Order of two Bloch levels at H in a body-centred cubic lattice with space group Im3̄m

A particle in the infinite continuum has H = −∇² + V, with

V = 0.5 C₁ − C₂
C₁ = cos 2x + cos 2y + cos 2z
C₂ = cos 2x cos y cos z + cyclic

Lengths are in units of a/2π and energies of (2πħ/a)²/2m, for a cube of side a. Reciprocal vectors G = (h, j, l) have integer entries with h + j + l even, and |G|² = h² + j² + l².

At Bloch vector k = (1, 0, 0), sector A is even under (x, y, z) → (x, −y, z) and (x, y, −z), and odd under (−y, −x, z). Sector B is even under (x, −y, z) and (x, z, y), and odd under (−x, y, z). Bound their lowest levels, E_A and E_B, and Δ = E_B − E_A. “+ cyclic” adds the two images, under x → y → z → x, of all the terms before it in its sum.

Bounds are rounded outwards (lower ones down, upper ones up). Percentages, and bounds on Δ for this V, come from the printed numbers.

Term by term V ≥ −(0.5×3 + 1×3) = −4.5, and subdividing the cell proves V ≥ v = −1.51.

Sector A has symmetrized waves of kinetic energy 1, 5, 5, …, of which twelve are needed.

function | kinetic energy t | mean square
f₁ = cos x − cos y | 1 | 1
f₂ = cos 2x cos y − cos x cos 2y | 5 | 1/2
f₃ = cos 2x cos z − cos 2y cos z | 5 | 1/2
f₄ = cos x cos 2z − cos y cos 2z | 5 | 1/2
f₅ = cos 3x − cos 3y | 9 | 1
f₆ = cos 2x cos y cos 2z − cos x cos 2y cos 2z | 9 | 1/4
f₇ = cos 3x cos y cos z − cos x cos 3y cos z | 11 | 1/4
f₈ = cos 3x cos 2z − cos 3y cos 2z | 13 | 1/2
f₉ = cos 2x cos 3z − cos 2y cos 3z | 13 | 1/2
f₁₀ = cos x cos 4z − cos y cos 4z | 17 | 1/2
f₁₁ = cos 3x cos y cos 3z − cos x cos 3y cos 3z | 19 | 1/4
f₁₂ = cos 2x cos y cos 4z − cos x cos 2y cos 4z | 21 | 1/4

C₁f₁ = (1/2) f₁ − f₂ + f₄ + (1/2) f₅
C₂f₁ = −(1/2) f₃ − (1/2) f₄ + (1/2) f₆ + (1/2) f₇
Vf₁ = 0.25 f₁ − 0.5 f₂ + 0.5 f₃ + f₄ + 0.25 f₅ − 0.5 f₆ − 0.5 f₇
C₁f₄ = (1/2) f₁ + (1/2) f₄ − f₆ + (1/2) f₈ + (1/2) f₁₀
C₂f₄ = −(1/4) f₁ + (1/4) f₂ − (1/4) f₃ + (1/4) f₇ − (1/4) f₉ − (1/4) f₁₀ + (1/4) f₁₁ + (1/4) f₁₂
Vf₄ = 0.5 f₁ − 0.25 f₂ + 0.25 f₃ + 0.25 f₄ − 0.5 f₆ − 0.25 f₇ + 0.25 f₈ + 0.25 f₉ + 0.5 f₁₀ − 0.25 f₁₁ − 0.25 f₁₂

So f₁ has energy θ = 1 + 0.25 = 1.25, and squared couplings (after normalization) w₂ = 0.5²/2 = 0.125, w₃ = 0.5²/2 = 0.125, w₄ = 1²/2 = 0.5, w₅ = 0.25² = 0.0625, w₆ = 0.5²/4 = 0.0625 and w₇ = 0.5²/4 = 0.0625. Orthogonal to f₁ and f₄, H ≥ t + v ≥ 5 − 1.51 = 3.49. So E = 1.029 is a lower bound if the Schur complement of H − E on f₁ and f₄ is nonnegative. Each other function lowers that by at most the product of its couplings over t + v − E, which leaves [[a, b], [b, c]], with
a = 0.221 − 0.25/2.461 − 0.125/6.461 − 0.0625/8.461 ≥ 0.0926
c = 2.1105 − 0.0625/2.461 − 0.0625/6.461 − 0.015625/8.461 − 0.0625/10.461 − 0.125/14.461 − 0.015625/16.461 − 0.015625/18.461 ≥ 2.0571
|b| = |0.5 − 0.125/2.461 − 0.0625/6.461 − 0.03125/8.461| ≤ 0.4359
As a > 0 and ac ≥ b², E_A ≥ 1.029. From above, f₁ + u f₄ has energy (1.25 + u + 2.625 u²)/(1 + 0.5 u²), and u = −0.24 gives E_A ≤ 1.129.

Sector B starts at t = 1, 3, 5, …, of which 14 are needed.

function | t | mean square
g₁ = sin x | 1 | 1/2
g₂ = sin x cos y cos z | 3 | 1/8
g₃ = sin 2x cos y + sin 2x cos z | 5 | 1/2
g₄ = sin x cos 2y + sin x cos 2z | 5 | 1/2
g₅ = sin 3x | 9 | 1/2
g₆ = sin 2x cos 2y cos z + sin 2x cos y cos 2z | 9 | 1/4
g₇ = sin x cos 2y cos 2z | 9 | 1/8
g₈ = sin 3x cos y cos z | 11 | 1/8
g₉ = sin x cos 3y cos z + sin x cos y cos 3z | 11 | 1/4
g₁₀ = sin 3x cos 2y + sin 3x cos 2z | 13 | 1/2
g₁₁ = sin 2x cos 3y cos 2z + sin 2x cos 2y cos 3z | 17 | 1/4
g₁₂ = sin x cos 4y + sin x cos 4z | 17 | 1/2
g₁₃ = sin 3x cos 3y cos z + sin 3x cos y cos 3z | 19 | 1/4
g₁₄ = sin 2x cos 4y cos z + sin 2x cos y cos 4z | 21 | 1/4

C₁g₁ = −(1/2) g₁ + g₄ + (1/2) g₅
C₂g₁ = −(1/2) g₂ + (1/2) g₆ + (1/2) g₈
Vg₁ = −0.25 g₁ + 0.5 g₂ + 0.5 g₄ + 0.25 g₅ − 0.5 g₆ − 0.5 g₈
C₁g₄ = g₁ − (1/2) g₄ + 2 g₇ + (1/2) g₁₀ + (1/2) g₁₂
C₂g₄ = −(1/2) g₂ + (1/4) g₃ + (1/4) g₆ + (1/2) g₈ − (1/4) g₉ + (1/4) g₁₁ + (1/4) g₁₃ + (1/4) g₁₄
Vg₄ = 0.5 g₁ + 0.5 g₂ − 0.25 g₃ − 0.25 g₄ − 0.25 g₆ + g₇ − 0.5 g₈ + 0.25 g₉ + 0.25 g₁₀ − 0.25 g₁₁ + 0.25 g₁₂ − 0.25 g₁₃ − 0.25 g₁₄

Here θ = 1 − 0.25 = 0.75, and w₂ = 0.5²/4 = 0.0625, w₄ = 0.5² = 0.25, w₅ = 0.25² = 0.0625, w₆ = 0.5²/2 = 0.125 and w₈ = 0.5²/4 = 0.0625. Keeping g₁ and g₄, with E = 0.602 below 3 − 1.51:
a = 0.148 − 0.0625/0.888 − 0.1875/6.888 − 0.0625/8.888 ≥ 0.0433
c = 4.148 − 0.0625/0.888 − 0.0625/2.888 − 0.28125/6.888 − 0.09375/8.888 − 0.0625/10.888 − 0.09375/14.888 − 0.03125/16.888 − 0.03125/18.888 ≥ 3.989
|b| = |0.5 − 0.0625/0.888 − 0.0625/6.888 − 0.0625/8.888| ≤ 0.4136
As a > 0 and ac ≥ b², E_B ≥ 0.602. From above, g₁ + u g₄ has energy (0.75 + u + 4.75 u²)/(1 + u²), and u = −0.12 gives E_B ≤ 0.689.

So far −0.527 ≤ Δ ≤ −0.34, which already puts B lower. Now let P project on a sector's n functions of least kinetic energy, listed above or not. Ritz's upper bound ignores the rest. Schur's lower bound keeps the couplings to them, but lowers V to −1.51 among them. Aronszajn's lowers W = V + 1.51 ≥ 0 to WP(PWP)⁻¹PW, and also bounds the second level, which Temple's inequality needs.

sector | n | Ritz (upper) | Schur | Aronszajn | Temple | (upper − best lower)/splitting | time
A | 1 | 1.25 | 0.93 | 0.97 | 0.83 | 66% | 4 ms
A | 4 | 1.081 | 1.060 | 1.060 | 1.039 | 5.0% | 4 ms
A | 10 | 1.06508 | 1.06416 | 1.06418 | 1.06127 | 0.21% | 4 ms
A | 22 | 1.0642852 | 1.0642763 | 1.0642764 | 1.0642224 | 0.0021% | 5 ms
A | 51 | 1.06427695 | 1.06427693 | 1.06427693 | 1.06427686 | 4.7×10⁻⁶% | 8 ms
B | 1 | 0.75 | 0.56 | 0.58 | 0.07 | 40% | 5 ms
B | 4 | 0.670 | 0.636 | 0.637 | 0.572 | 7.8% | 5 ms
B | 9 | 0.64343 | 0.64303 | 0.64304 | 0.64100 | 0.093% | 5 ms
B | 20 | 0.643102 | 0.643071 | 0.643071 | 0.642812 | 0.0074% | 5 ms
B | 47 | 0.64307344 | 0.64307341 | 0.64307341 | 0.64307303 | 7.1×10⁻⁶% | 8 ms

Hence −0.42120354 ≤ Δ ≤ −0.42120349, and B is lower. Among all the levels at this k (uncertified), E_A is shared by bands 4 and 5 and E_B is shared by bands 1 to 3.

First-order perturbation theory gives Δ = −0.5. Second order gives 1.25 − 0.75/4 − 0.125/8 − 0.0625/10 ≈ 1.0406 for A, which is provably too low, by about 5.6% of |Δ|. For B it gives 0.75 − 0.0625/2 − 0.25/4 − 0.1875/8 − 0.0625/10 ≈ 0.6266, which is provably too low, by about 3.9% of |Δ|.

With λV in place of V, the two unrounded second-order sums predict Δ ≈ −0.5 λ + 0.08594 λ².

λ | predicted | certified Δ
−1 | 0.586 | [0.574, 0.575]
0.25 | −0.120 | [−0.120, −0.119]
0.5 | −0.229 | [−0.230, −0.229]
1 | −0.414 | [−0.422, −0.421]
2 | −0.656 | [−0.734, −0.733]
4 | −0.625 | [−1.27, −1.26]